Moment hierarchy for the spin-1/2 Heisenberg model on the kagome lattice with fully connected hexagons, J = (0.5, 1, 0.8)

Spins 1/2 sit on the infinite kagome lattice with fully connected hexagons. Its 2D cell has three sites (A1 to A3), and A2(0,−1) is A2 shifted by (0,−1) cells. Each cell's 15 bonds form three symmetry classes:
class 1, J₁ = 0.5: A1–A2, A1–A2(0,−1), A1–A3, A1–A3(1,−1), A2–A3, A2–A3(1,0) (making a connected net)
class 2, J₂ = 1: A1–A2(−1,0), A1–A2(1,−1), A1–A3(1,0), A1–A3(0,−1), A2–A3(0,1), A2–A3(1,−1) (second neighbours, making separate nets)
class 3, J₃ = 0.8: A1–A1(1,0), A2–A2(1,−1), A3–A3(0,1) (diameters of the hexagons, making chains)
H = Σ J Sᵢ·Sⱼ counts each bond once, with ħ = 1. Bound the ground-state energy per site, e.

Bounds and proved ranges are rounded outwards (lower ends down, upper ends up), and a tiny safety margin can shift even round values. Gaps and percentages come from the printed numbers.

Let c₁, c₂, c₃ be the means of ⟨S·S⟩ over each class. Then e = c₁ + 2c₂ + 0.8 c₃. Adding angular momenta shows 2c₃ ≥ −1 on a two-arm star (A1, A1(1,0), A1(−1,0)), 3c₂ ≥ −3/4 on a triangle (A1, A2(−1,0), A3(0,−1)) and 4c₁ + 4c₂ + 2c₃ ≥ −3/2 on a 5-site simplex (A1, A3, A1(−1,0), A2(−1,0), A3(0,−1)). Multiplying by 0.15, 1/3 and 0.25 and summing gives e ≥ −0.7750.

Any state bounds e from above. These repeat a unit along the given cell vectors, perhaps with commuting or disjoint gates on top, so that interval arithmetic can evaluate them on the infinite lattice.
optimized unit | repeated by | e ≤
twelve unentangled spins | (2,0) (0,2) | −0.325 + 10⁻⁶
twelve spins with 60 commuting gates exp(−iθSᶻSᶻ), one a bond, in local axes | (2,0) (0,2) | −0.4615
one 12-site cluster | (2,0) (0,2) | −0.4257
one 16-site and one 8-site cluster joined by three 4-site and four 3-site gates | (2,0) (2,−4) | −0.4676

The matrix ⟨P†Q⟩ over any list of operators is positive semidefinite in every state. A ground state averaged over symmetries keeps its energy, so entries can be equated under translations and 12 point operations, and many vanish or coincide by spin symmetries and time reversal. Optimizing over the remaining entries, or moments, is a semidefinite program, whose dual certificate is verified in interval arithmetic. The list is centred on A1, with 1 included, and reach is the sum of an operator's sites' distances from the centre, in bonds. For example, with A1, A2, A2(−1,0) as sites 0 to 2, the matrix's real part, summed over components, includes
P \ Q | S₀ | S₁ | S₂ | iS₀×S₁ | iS₀×S₂
S₀ | 3/4 | c₁ | c₂ | −c₁ | −c₂
S₁ | c₁ | 3/4 | ⟨S₁·S₂⟩ | c₁ | 0
S₂ | c₂ | ⟨S₁·S₂⟩ | 3/4 | 0 | c₂
iS₀×S₁ | −c₁ | c₁ | 0 | 3/8 − (1/2)c₁ | (1/2)⟨S₁·S₂⟩
iS₀×S₂ | −c₂ | 0 | c₂ | (1/2)⟨S₁·S₂⟩ | 3/8 − (1/2)c₂

rung | operators added (how many) | moments | e ≥ | relative gap to −0.4676 | uncertified c₁, c₂, c₃ | seconds
1 | Sᵢ to reach 1 (11) | 9 | −0.9751 | 109% | 0.38, −0.38, −0.75 | <0.1
2 | Sᵢ to reach 2 (41) | 31 | −0.9751 | 109% | 0.38, −0.38, −0.75 | <0.1
3 | Sᵢ·Sⱼ on bonds to reach 3 (78) | 238 | −0.6739 | 44% | 0.12, −0.25, −0.37 | 0.1
4 | Sᵢ×Sⱼ on bonds to reach 2 (32) | 343 | −0.5998 | 28% | 0.08, −0.23, −0.27 | 0.2
5 | rank-2 SᵢSⱼ on bonds to reach 2 (32) | 343 | −0.5998 | 28% | 0.08, −0.23, −0.27 | 0.2
6 | products of spins two steps apart to reach 2 (159) | 1071 | −0.5931 | 27% | 0.08, −0.23, −0.27 | 1
7 | three-spin products to reach 2 (180) | 1071 | −0.5805 | 24% | 0.07, −0.21, −0.28 | 2
8 | Sᵢ·Sⱼ on bonds to reach 6 (374); Sᵢ×Sⱼ on bonds to reach 5 (252); rank-2 SᵢSⱼ on bonds to reach 5 (252) | 6306 | −0.5575 | 19% | 0.08, −0.20, −0.28 | 140
Rank 2 is the symmetric traceless part of the tensor product, and pairs two steps apart get all three products. Three-spin products live on connected triples, as Sᵢ(Sⱼ·Sₖ) and Sᵢ·(Sⱼ×Sₖ). The levels of a bond require −c₁ ≥ −0.25, but rungs 1 and 2 have −0.38 and −0.38. Rung 3 has −0.12.

Starting from rung 7's −0.5805, each group of operators is either dropped or extended by one shell, and the extensions' gains were used to choose rung 8:
operators | e ≥ if dropped | next reach (how many) | moments | e ≥ if extended
Sᵢ | −0.5814 | 3 (89) | 2135 | −0.5762
Sᵢ·Sⱼ on bonds | −0.5840 | 4 (158) | 1671 | −0.5777
Sᵢ×Sⱼ on bonds | −0.5813 | 3 (78) | 1514 | −0.5698
rank-2 SᵢSⱼ on bonds | −0.5805 | 3 (78) | 1514 | −0.5805
products of spins two steps apart | −0.5835 | not run | – | –
three-spin products | −0.5931 | not run | – | –
Dropping three-spin products costs most, 0.0126 or 11% of that rung's gap. Of the extensions that were run, that of Sᵢ×Sⱼ on bonds gains most, 0.0107 or 9.5% of that rung's gap. Adding Sᵢ·Sⱼ on bonds gained 0.3012 at first, but only 0.0035 of that is lost by dropping them now.

Rung 8 raises the −0.7750 worked out above to −0.5575, with a separate certificate that isn't printed. So −0.5575 ≤ e ≤ −0.4676, which is 0.1426 to 0.2325 below the unentangled state's −0.325. Minimizing and maximizing a mean under rung 7 and e ≤ −0.4676 bounds it too.
symmetry-averaged mean | rung 8, uncertified | best trial state | proved range
c₁ | 0.078 | 0.083 | −0.134 to 0.139
c₂ | −0.204 | −0.178 | −0.243 to −0.052
c₃ | −0.285 | −0.243 | −0.473 to 0.130
S·S on A1–A1(0,1) (2 steps) | −0.007 | not run | −0.201 to 0.166
S·S on A1–A2(1,0) (2 steps) | −0.057 | not run | −0.181 to 0.140
S·S on A1–A1(1,−2) (3 steps) | −0.142 | not run | ≥ −0.577
S·S on A1–A1(0,2) (3 steps) | 0.129 | not run | not run
S·S on A1–A1(1,−3) (4 steps) | 0.011 | not run | not run

At other values of J₁, rung 7 and a state with commuting gates, its repeating unit and angles chosen afresh for each row, give these bounds, beside the rung's uncertified means:
J₁ | e ≥ | e ≤ | relative gap | c₁ | c₂ | c₃ | S·S on A1–A1(0,1)
−0.1 | −0.6982 | −0.5864 | 19% | 0.11 | −0.20 | −0.35 | −0.01
0.1 | −0.6544 | −0.5427 | 21% | 0.11 | −0.20 | −0.34 | −0.01
0.3 | −0.6143 | −0.5000 | 23% | 0.09 | −0.21 | −0.32 | −0.01
0.7 | −0.5603 | −0.4287 | 31% | 0.02 | −0.22 | −0.19 | −0.001
0.9 | −0.5774 | −0.4246 | 36% | −0.10 | −0.21 | 0.03 | 0.06
1.3 | −0.7028 | −0.5531 | 27% | −0.20 | −0.14 | 0.11 | 0.13